He⁺ in a hard sphere with a cubic field

In atomic units and without spin, H = ½p² − 2/r + 0.08(x⁴ + y⁴ + z⁴ − 3x²y² − 3y²z² − 3z²x²) in the continuum ball r < 3, with ψ = 0 at its wall. Enclose E, the lowest level with L_z ≡ 0 mod 4, odd parity in y and even parity in z. Levels are counted within that sector.

Bounds are rounded outwards (lower ones and floors down, upper ones up). Gaps come from the printed numbers.

Split off U = 0.08(x⁴ + y⁴ + z⁴ − 3x²y² − 3y²z² − 3z²x²), which is at least −4.32 in the ball. The rest separates, and local energies bound its first levels:
level | orbital (m) | at least | with U = −4.32
1 | 5g (4) | 2.750 | −1.570
2 | 7i (4) | 5.237 | 0.917
3 | 6g (4) | 6.440 | 2.120
4 | 9l (4) | 8.225 | 3.905
5 | 9l (8) | 8.225 | 3.905
6 | 8i (4) | 10.146 | 5.826

Try f = r⁴(3 − r)Y(4, 4), where Y(ℓ, m) are normalized spherical harmonics with Condon–Shortley signs, taken real and going as sin mφ.
  (x⁴ + y⁴ + z⁴ − 3x²y² − 3y²z² − 3z²x²)Y(4, 4) = r⁴[(0.12587)Y(4, 4) − (4√65/143)Y(6, 4) + (5√17017/2431)Y(8, 8) + (0.088048)Y(8, 4)], and ⟨r⁴⟩ = 11583/340.
With ⟨½p²⟩ = 13/3 and ⟨1/r⟩ = 13/30, E ≤ 13/3 − 13/15 + 0.34306 ≤ 3.810, and the variance is 13.09. Temple's bound E ≥ ⟨H⟩ − variance/(ρ − ⟨H⟩) needs a floor ρ under level 2 but above ⟨H⟩, and 0.917 is too low.

To raise it, replace U by sU − 4.32(1 − s), so that every level rises with s. A floor ρ for one level then stays valid at larger s. There, each negative root of (H − ρ)v = μ(H − ρ)²v in a basis gives a floor ρ + 1/μ for one of the levels below (Lehmann). With 100 polynomials, and each s chosen beforehand from their Ritz values:
s | floor used | new floors, from level 1 | seconds, given the matrices
0.35 | 5.826 for level 6 | 0.004, 2.282, 3.687, 5.318, 5.607 | 0.004
0.4 | 5.607 for level 5 | 0.226, 2.476, 3.909, 5.519 | 0.004
0.75 | 5.519 for level 4 | 1.755, 3.828, 5.444 | 0.004
1 | 5.444 for level 3 | 2.821, 4.792 | 0.004
With ρ = 4.792 as the floor for level 2, the single function f gives E ≥ 3.8097 − 13.09/0.9823 ≥ −10. Four orthogonal functions, each normalized, do better:
function | row of H | row of H² | coefficient
r⁴(3 − r)Y(4, 4) | 3.8097, 2.2367, −0.6651, 0.8062 | 27.602, 56.909, −8.687, 14.649 | 30
r⁴(3 − r)(r − 33/14)Y(4, 4) | 2.2367, 9.2422, −0.4036, 0.5930 | 56.909, 196.005, −11.375, 20.071 | −9
r⁶(3 − r)Y(6, 4) | −0.6651, −0.4036, 6.1791, −0.3169 | −8.687, −11.375, 76.505, −7.970 | 1
r⁸(3 − r)Y(8, 8) | 0.8062, 0.5930, −0.3169, 11.6778 | 14.649, 20.071, −7.970, 241.917 | −1
That mixture has ⟨H⟩ ≈ 2917.6817/983 ≈ 2.9681, ⟨H²⟩ ≈ 9487.575/983 ≈ 9.652 and variance 0.842, so 2.50 ≤ E ≤ 2.97.

Lehmann's lower bound is Temple's for the best mixture. Here it and Ritz's upper bound use polynomials in r, x, y and z that vanish at the wall, and Δ ≈ 1.97 is the distance to level 2.
degree | functions | Lehmann from 4.792 | Ritz | gap/Δ | seconds, given the matrices
5 | 1 | −10 | 4 | 7.1 | 0.005
6 | 2 | 2.45 | 3.01 | 0.28 | 0.005
7 | 4 | 2.68 | 2.92 | 0.12 | 0.004
8 | 6 | 2.71 | 2.88 | 0.086 | 0.004
9 | 10 | 2.74 | 2.85 | 0.056 | 0.005
11 | 20 | 2.8171 | 2.8234 | 0.0032 | 0.005
13 | 35 | 2.8202 | 2.8220 | 9.1e-4 | 0.006
15 | 56 | 2.821682 | 2.821759 | 3.9e-5 | 0.005
18 | 100 | 2.8217473 | 2.8217494 | 1.1e-6 | 0.01
The first floor, 0.917, is below E itself.

The best function has ⟨x⁴ + y⁴ + z⁴ − 3x²y² − 3y²z² − 3z²x²⟩ ≈ −1.22 (f has 4.29), and its largest weights are 0.9443 on Y(4, 4), 0.0473 on Y(6, 4), 0.0075 on Y(8, 8), 5.0e-4 on Y(8, 4) and 3.0e-4 on Y(10, 8) (uncertified).

Scaling the applied field:
factor | steps in s | level 2's floor before | after | lower | upper
0.1 | 1 | 4.805 | 5.197 | 2.77192 | 2.77193
0.3 | 1 | 3.941 | 5.112 | 2.80594 | 2.80595
0.7 | 2 | 2.213 | 4.931 | 2.83521 | 2.83522
1 | 4 | 0.917 | 4.792 | 2.82174 | 2.82175
1.3 | 5 | −0.379 | 4.655 | 2.77574 | 2.77576